Proving Temple's hypothesis for ¹A₁′, ³E′ and ¹E′ in two electrons on three charges 5/4 (equilateral triangle, R = 1.25 bohr)

Two electrons move in the continuum around fixed point charges: X(1), X(2) and X(3) form an equilateral triangle of side R, where R = 1.25. In atomic units Ĥ = h₁ + h₂ + 1/r₁₂, with h = −∇²/2 − (5/4)/r_X(1) − (5/4)/r_X(2) − (5/4)/r_X(3). Energies omit the Coulomb energy among the centres, 3·(25/16)/1.25 = 3.75. The point group is D3h, with X(1) at (0.72, 0, 0), X(2) at (−0.36, 0.63, 0) and X(3) at (−0.36, −0.63, 0). In each of the sectors ¹A₁′ (totally symmetric), ³E′ (transforming like x) and ¹E′, the levels are E₀ ≤ E₁ ≤ …, with each multiplet counted once. How much repulsion must a bound on E₁ keep for Temple's inequality to bound E₀?

Bounds are rounded outwards (lower ones and ρ down, upper ones up). Gaps and widths come from the printed numbers, and the gaps are rounded up.

For a normalized ψ of K symmetrized correlated Gaussians, λ = ⟨Ĥ⟩ is an upper bound and r = (Ĥ − λ)ψ is the residual. If λ < ρ ≤ E₁, then (Ĥ − E₀)(Ĥ − ρ) ≥ 0, which gives Temple's E₀ ≥ λ − ‖r‖²/(ρ − λ). Even with half its kinetic energy, h is certified to stay above −4.1. So with T the electrons' kinetic energy and any s > 0, Ĥ + c ≥ (T + s)/2 for c = 8.2 + s/2. Dividing the product by Ĥ + c discounts the residual's short wavelengths, and gives the weighted bound E₀ ≥ λ − μ(ρ + c)/(ρ − λ) for a certified μ ≥ 2⟨r|(T + s)⁻¹|r⟩. Both norms are rounded up far enough to cover the rounding of λ.

The states of h below −0.33 are counted by the eigenvalues above 1 of its Birman–Schwinger kernel. Expanding that in 1518 Sturmians, with a bound on the rest, shows that eigenvalue number 31 is at most 0.943, so there are only 30: 7×a₁′ + 6×e′ + 4×a₂″ + 3×e″ + a₂′. Gaussian orbitals |i⟩ approximate those, and 2×e′ + e″ + 2×a₁′ + a₂″ more, marked °, allow for correlation. Bounds on their residuals prove h ≥ Σ eᵢ|i⟩⟨i| − 0.33(1 − P), where P projects on all 39. These are the main ones used below, with their radius about the centre of charge and their e:

orbital | √⟨r²⟩ | e
1a₁′ | 0.996 | −3.1139
1e′ | 1.50 | −1.7909
2a₁′ | 2.66 | −1.1297
2e′ | 2.9 | −0.8320
3e′ | 3.6 | −0.7588
3a₁′ | 3.1 | −0.7537
4a₁′ | 5.2 | −0.5769
4e′ | 5.8 | −0.4601
7a₁′ | 8.5 | −0.3489
7e′° | 3.0 | −0.1443
8e′° | 2.9 | −0.0407
9a₁′° | 3.6 | 0.0349

Without repulsion a configuration has its bare energy, the sum of its e. A state with an electron outside P is only known to lie above −3.1139 − 0.33 = −3.4439, a ceiling on every bound from these orbitals. Bazley's projection restores part of the repulsion: by Cauchy–Schwarz, 1/r₁₂ is at least the operator that is (Q r₁₂ Q)⁻¹ on a set Q of configurations and 0 elsewhere, so that replacement lowers every level. A bound is set either by an eigenvalue of the matrix inside Q or by something left outside. Q starts from the lowest two configurations. Each later step adds the lowest one outside if that holds the bound down, and otherwise the one that gains most at that step. The first few give a certificate: with their bare energies D on a diagonal and a rounded matrix M ≥ Q r₁₂ Q, completing squares in D + M⁻¹ − x leaves as many negative ones as there are eigenvalues below x. That is done with the exact M⁻¹ and shown rounded, without terms under 0.0005, and rounding M and x can leave it a little below the table's row for the same configurations. The conclusions use each table's last row, and not these short certificates. Each table also shows how far below λ the two bounds on E₀ fall with that ρ, rounded up.

¹A₁′ has 9·10/2 (a₁′⊗a₁′) + 8·9/2 (e′⊗e′) + 5·6/2 (a₂″⊗a₂″) + 4·5/2 (e″⊗e″) + 1·2/2 (a₂′⊗a₂′) = 107 configurations. With K = 128 (49 s), λ = −5.30399155, ‖r‖² = 0.0221, s = 2, c = 9.2 and μ = 5.72×10⁻⁷.

added to Q | its bare energy | ρ set by | ρ | ρ − λ | Temple gap | weighted gap
nothing |  | 1a₁′ 2a₁′ | −4.244 | 1.05999155 | 0.0209 | 0.00000268
(1a₁′)² | −3.1139 − 3.1139 = −6.2278 | 1a₁′ 2a₁′ | −4.244 | 1.05999155 | 0.0209 | 0.00000268
1a₁′ 2a₁′ | −3.1139 − 1.1297 = −4.2436 | 1a₁′ 3a₁′ | −3.868 | 1.43599155 | 0.0154 | 0.00000213
1a₁′ 3a₁′ | −3.1139 − 0.7537 = −3.8676 | Q's matrix | −3.842 | 1.46199155 | 0.0152 | 0.00000210
1a₁′ 9a₁′° | −3.1139 + 0.0349 = −3.0790 | Q's matrix | −3.834 | 1.46999155 | 0.0151 | 0.00000209
1a₁′ 4a₁′ | −3.1139 − 0.5769 = −3.6908 | Q's matrix | −3.824 | 1.47999155 | 0.0150 | 0.00000208
1a₁′ 7a₁′ | −3.1139 − 0.3489 = −3.4628 | Q's matrix | −3.818 | 1.48599155 | 0.0149 | 0.00000208
all 107 |  | Q's matrix | −3.797 | 1.50699155 | 0.0147 | 0.00000206

Dropping the repulsion already gives ρ > λ. For the first three, with x = −3.843:

rows of M | rows of M⁻¹, to four decimals | diagonal of D + M⁻¹ − x
1.288  −0.335  −0.019 | 0.8032  0.1028  0.0057 | −1.5816
−0.335  2.619  −0.022 | 0.1028  0.3950  0.0035 | −0.0056
−0.019  −0.022  3.051 | 0.0057  0.0035  0.3278 | 0.3032

The quadratic form is about −1.582(v₁ − 0.065v₂ − 0.004v₃)² + 0.303(v₃ + 0.013v₂)² + 0.0010v₂². Outside Q nothing is below 1a₁′ 4a₁′ at −3.6908, so E₁ ≥ −3.843, against the table's −3.842.

³E′ has 9·8 (a₁′⊗e′) + 8·7/2 (e′⊗e′) + 8·1 (e′⊗a₂′) + 5·4 (a₂″⊗e″) + 4·3/2 (e″⊗e″) = 134 configurations. With K = 128 (52 s), λ = −4.3118428, ‖r‖² = 0.0447, s = 2, c = 9.2 and μ = 6.79×10⁻⁶.

added to Q | its bare energy | ρ set by | ρ | ρ − λ | Temple gap | weighted gap
nothing |  | 1a₁′ 2e′ | −3.946 | 0.3658428 | 0.123 | 0.0000976
1a₁′ 1e′ | −3.1139 − 1.7909 = −4.9048 | 1a₁′ 2e′ | −3.946 | 0.3658428 | 0.123 | 0.0000976
1a₁′ 2e′ | −3.1139 − 0.8320 = −3.9459 | 1a₁′ 3e′ | −3.873 | 0.4388428 | 0.102 | 0.0000825
1a₁′ 3e′ | −3.1139 − 0.7588 = −3.8727 | Q's matrix | −3.608 | 0.7038428 | 0.0636 | 0.0000540
1a₁′ 8e′° | −3.1139 − 0.0407 = −3.1546 | Q's matrix | −3.604 | 0.7078428 | 0.0632 | 0.0000537
1a₁′ 4e′ | −3.1139 − 0.4601 = −3.5740 | Q's matrix | −3.602 | 0.7098428 | 0.0630 | 0.0000536
1a₁′ 7e′° | −3.1139 − 0.1443 = −3.2582 | Q's matrix | −3.601 | 0.7108428 | 0.0629 | 0.0000535
all 134 |  | Q's matrix | −3.592 | 0.7198428 | 0.0621 | 0.0000529

Dropping the repulsion already gives ρ > λ. For the first three, with x = −3.609:

rows of M | rows of M⁻¹, to four decimals | diagonal of D + M⁻¹ − x
1.868  −0.169  −0.304 | 0.5453  0.0282  0.0456 | −0.7505
−0.169  2.883  0.236 | 0.0282  0.3503  −0.0212 | 0.0134
−0.304  0.236  3.492 | 0.0456  −0.0212  0.2918 | 0.0281

The quadratic form is about −0.750(v₁ − 0.038v₂ − 0.061v₃)² + 0.0308(v₃ − 0.632v₂)² + 0.0021v₂². Outside Q nothing is below 1a₁′ 4e′ at −3.5740, so E₁ ≥ −3.609, against the table's −3.608.

¹E′ has 9·8 (a₁′⊗e′) + 8·9/2 (e′⊗e′) + 8·1 (e′⊗a₂′) + 5·4 (a₂″⊗e″) + 4·5/2 (e″⊗e″) = 146 configurations. With K = 128 (52 s), λ = −4.090348, ‖r‖² = 0.0420, s = 2, c = 9.2 and μ = 1.44×10⁻⁵.

added to Q | its bare energy | ρ set by | ρ | ρ − λ | Temple gap | weighted gap
nothing |  | 1a₁′ 2e′ | −3.946 | 0.144348 | 0.291 | 0.000525
1a₁′ 1e′ | −3.1139 − 1.7909 = −4.9048 | 1a₁′ 2e′ | −3.946 | 0.144348 | 0.291 | 0.000525
1a₁′ 2e′ | −3.1139 − 0.8320 = −3.9459 | 1a₁′ 3e′ | −3.873 | 0.217348 | 0.194 | 0.000353
1a₁′ 3e′ | −3.1139 − 0.7588 = −3.8727 | Q's matrix | −3.595 | 0.495348 | 0.0848 | 0.000163
1a₁′ 8e′° | −3.1139 − 0.0407 = −3.1546 | Q's matrix | −3.591 | 0.499348 | 0.0842 | 0.000162
1a₁′ 7e′° | −3.1139 − 0.1443 = −3.2582 | Q's matrix | −3.588 | 0.502348 | 0.0837 | 0.000161
1e′ 2a₁′ | −1.7909 − 1.1297 = −2.9206 | Q's matrix | −3.586 | 0.504348 | 0.0833 | 0.000161
all 146 |  | Q's matrix | −3.579 | 0.511348 | 0.0822 | 0.000159

Dropping the repulsion already gives ρ > λ. For the first three, with x = −3.596:

rows of M | rows of M⁻¹, to four decimals | diagonal of D + M⁻¹ − x
1.428  −0.195  −0.387 | 0.7274  0.0431  0.0782 | −0.5814
−0.195  2.865  0.234 | 0.0431  0.3535  −0.0190 | 0.0036
−0.387  0.234  3.470 | 0.0782  −0.0190  0.2982 | 0.0215

The quadratic form is about −0.581(v₁ − 0.074v₂ − 0.135v₃)² + 0.0320(v₃ − 0.413v₂)² + 0.0014v₂². Outside Q nothing is below (1e′)² at −3.5818, so E₁ ≥ −3.596, against the table's −3.595.

Below, E₀ is enclosed by λ and the smallest gap. Separate Ritz calculations bound E₁ from above. The width of E₀'s enclosure is given relative to the ionization energy (the ion's ground energy, from a separate trial function, less this level's upper bound: −3.113 + 5.303 = 2.190 for ¹A₁′, −3.113 + 4.311 = 1.198 for ³E′, −3.113 + 4.090 = 0.977 for ¹E′).

sector | leading configurations of E₀ → E₁ (uncertified) | E₀ | width | E₁ | E₁ − E₀
¹A₁′ | (1a₁′)² (97%) → 1a₁′ 2a₁′ (87%) | [−5.30399361, −5.30399155] | 0.000094% | [−3.797, −3.783] | [1.506, 1.521]
³E′ | 1a₁′ 1e′ (98%) → 1a₁′ 2e′ (60%) | [−4.3118957, −4.3118428] | 0.0044% | [−3.592, −3.583] | [0.719, 0.729]
¹E′ | 1a₁′ 1e′ (90%) → 1a₁′ 2e′ (79%) | [−4.090507, −4.090348] | 0.016% | [−3.579, −3.564] | [0.511, 0.527]

The second Ritz value of ψ's Gaussians, −3.757 in ¹A₁′, −3.560 in ³E′ and −3.536 in ¹E′, is above E₁ and would be a false ρ. The lowest triplet is ³E′, as the same methods give ³A₂″ ≥ −3.9832, ³A₁′ ≥ −3.8434, ³E″ ≥ −3.5373 and at least −3.4439 in every other sector.